Concavity in a coupling for the spin-1 XXZ model on an open chain of four sites

The bonds ⟨ij⟩ are 1–2, 2–3, 3–4. H = Σ J [SᵢˣSⱼˣ + SᵢʸSⱼʸ + Δ SᵢᶻSⱼᶻ], in the sector whose total Sᶻ is N below its maximum. Bound the lowest eigenvalue E(Δ) over the whole range given, and at its midpoint the ground-state mean O of dH/dΔ, which is Σ J SᵢᶻSⱼᶻ.
  (a) N = 3; J = 2; 3 ≤ Δ ≤ 5
  (b) N = 3; J = 6 on 2–3 and 2 elsewhere; 2 ≤ Δ ≤ 4
  (c) N = 3; J = 2; 0 ≤ Δ ≤ 2

Bounds are rounded outwards (lower ones down, upper ones up). Percentages come from the rounded numbers as printed.

(a) Turn sites 1 and 3 by π about z, which reverses the sign of the transverse terms (Marshall). Label each site by its number m of steps down from Sᶻ = 1, and write each coefficient as ψ times the root of the product of the binomial coefficients C(2, m). No off-diagonal element is positive, so by Perron–Frobenius some ground state is nonnegative and has every symmetry. Up to the site permutation (1 4)(2 3), the amplitudes (with their weights) are ψ₁ on 2100 (4), ψ₂ on 2010 (4), ψ₃ on 2001 (4), ψ₄ on 1200 (4), ψ₅ on 1110 (16), ψ₆ on 1101 (16), ψ₇ on 1020 (4), ψ₈ on 0210 (4). The weight w counts the configurations that share an amplitude, times that product. H is symmetric for the squared norm Σ wψ², and ⟨H⟩ = Σ wψ(Hψ)/Σ wψ². On the amplitudes, H acts as
  (Hψ)₁ = 2Δψ₁ − 2ψ₂ − 2ψ₄
  (Hψ)₂ = −2ψ₁ − 2Δψ₂ − 2ψ₃ − 4ψ₅
  (Hψ)₃ = −2ψ₂ − 4ψ₆
  (Hψ)₄ = −2ψ₁ − 4ψ₅
  (Hψ)₅ = −ψ₂ − ψ₄ − 2ψ₆ − ψ₇ − ψ₈
  (Hψ)₆ = −ψ₃ − 2ψ₅ − 2ψ₆ − ψ₇
  (Hψ)₇ = −4ψ₅ − 4ψ₆ − 4Δψ₇ − 2ψ₈
  (Hψ)₈ = −4ψ₅ − 2ψ₇ + (−2 − 2Δ)ψ₈

For any positive ψ, the lowest level is a weighted average of the entry-by-entry ratios Hψ/ψ, as the overlap of ψ with that nonnegative ground state shows. So the least ratio is a lower bound (Barta). Barta's bound at the two ends:
  at Δ = 3, ψ = (1, 5, 3, 3, 7, 6, 53, 23) gives Hψ = (−10, −66, −34, −30, −96, −82, −734, −318) and E ≥ −734/53 ≥ −13.85
  at Δ = 5, ψ = (1, 2, 1, 1, 4, 4, 58, 15) gives Hψ = (4, −40, −20, −18, −84, −75, −1222, −312) and E ≥ −611/29 ≥ −21.07
A minimum of linear functions is concave, so in between E lies above the chord through these bounds: E ≥ −3.02 − 3.61Δ.

The trial state (0, 1, 0, 0, 1, 1, 13, 4) gives
  E ≤ [−16 − 320 − 272 − 832 − 608 + (−8 − 2704 − 128)Δ]/(4 + 16 + 16 + 676 + 64) = (−2048 − 2840Δ)/776,
so −17.460 ≤ E(4) ≤ −17.27. The midpoint's ground state is a trial state at both ends, so E(midpoint ± s) ≤ E(midpoint) ± sO. Thus (−21.07 + 17.27) ≤ O ≤ (−17.27 + 13.85), or −3.800 ≤ O ≤ −3.420. Numerically (uncertified) E(4) ≈ −17.315 and O ≈ −3.620, so the range is 10% of |O|.

(b) Now
  (Hψ)₁ = 2Δψ₁ − 6ψ₂ − 2ψ₄
  (Hψ)₂ = −6ψ₁ − 2Δψ₂ − 2ψ₃ − 4ψ₅
  (Hψ)₃ = −2ψ₂ + 4Δψ₃ − 4ψ₆
  (Hψ)₄ = −2ψ₁ − 4Δψ₄ − 12ψ₅
  (Hψ)₅ = −ψ₂ − 3ψ₄ − 2ψ₆ − 3ψ₇ − ψ₈
  (Hψ)₆ = −ψ₃ − 2ψ₅ − 6ψ₆ − ψ₇
  (Hψ)₇ = −12ψ₅ − 4ψ₆ − 8Δψ₇ − 2ψ₈
  (Hψ)₈ = −4ψ₅ − 2ψ₇ + (−6 − 2Δ)ψ₈

Barta's bound at the two ends:
  at Δ = 2, ψ = (2, 3, 1, 9, 8, 4, 36, 11) gives Hψ = (−28, −58, −14, −172, −157, −77, −710, −214) and E ≥ −355/18 ≥ −19.73
  at Δ = 4, ψ = (1, 2, 1, 5, 6, 3, 57, 7) gives Hψ = (−14, −48, 0, −154, −201, −88, −1922, −236) and E ≥ −1922/57 ≥ −33.72
The chord gives E ≥ −5.74 − 6.995Δ.

The trial state (0, 0, 0, 2, 2, 1, 15, 3) gives
  E ≤ [−192 − 1792 − 400 − 2040 − 672 + (−64 − 7200 − 72)Δ]/(16 + 64 + 16 + 900 + 36) = (−5096 − 7336Δ)/1032,
so −26.725 ≤ E(3) ≤ −26.26. The ends then give (−33.72 + 26.26) ≤ O ≤ (−26.26 + 19.73), or −7.460 ≤ O ≤ −6.530. Numerically E(3) ≈ −26.300 and O ≈ −7.107, so the range is 13% of |O|.

(c) Now
  (Hψ)₁ = 2Δψ₁ − 2ψ₂ − 2ψ₄
  (Hψ)₂ = −2ψ₁ − 2Δψ₂ − 2ψ₃ − 4ψ₅
  (Hψ)₃ = −2ψ₂ − 4ψ₆
  (Hψ)₄ = −2ψ₁ − 4ψ₅
  (Hψ)₅ = −ψ₂ − ψ₄ − 2ψ₆ − ψ₇ − ψ₈
  (Hψ)₆ = −ψ₃ − 2ψ₅ − 2ψ₆ − ψ₇
  (Hψ)₇ = −4ψ₅ − 4ψ₆ − 4Δψ₇ − 2ψ₈
  (Hψ)₈ = −4ψ₅ − 2ψ₇ + (−2 − 2Δ)ψ₈

Barta's bound at the two ends:
  at Δ = 0, ψ = (18, 35, 30, 26, 35, 33, 56, 53) gives Hψ = (−122, −236, −202, −176, −236, −222, −378, −358) and E ≥ −61/9 ≥ −6.78
  at Δ = 2, ψ = (3, 10, 6, 6, 12, 10, 57, 34) gives Hψ = (−20, −106, −60, −54, −127, −107, −612, −366) and E ≥ −183/17 ≥ −10.77
The chord gives E ≥ −6.78 − 1.995Δ.

The trial state (1, 5, 3, 3, 5, 4, 14, 11) gives
  E ≤ [−64 − 560 − 312 − 264 − 3280 − 2240 − 3248 − 3080 + (8 − 200 − 3136 − 968)Δ]/(4 + 100 + 36 + 36 + 400 + 256 + 784 + 484) = (−13048 − 4296Δ)/2100,
so −8.775 ≤ E(1) ≤ −8.25. The ends then give (−10.77 + 8.25) ≤ O ≤ (−8.25 + 6.78), or −2.520 ≤ O ≤ −1.470. Numerically E(1) ≈ −8.273 and O ≈ −1.994, so the range is 53% of |O|.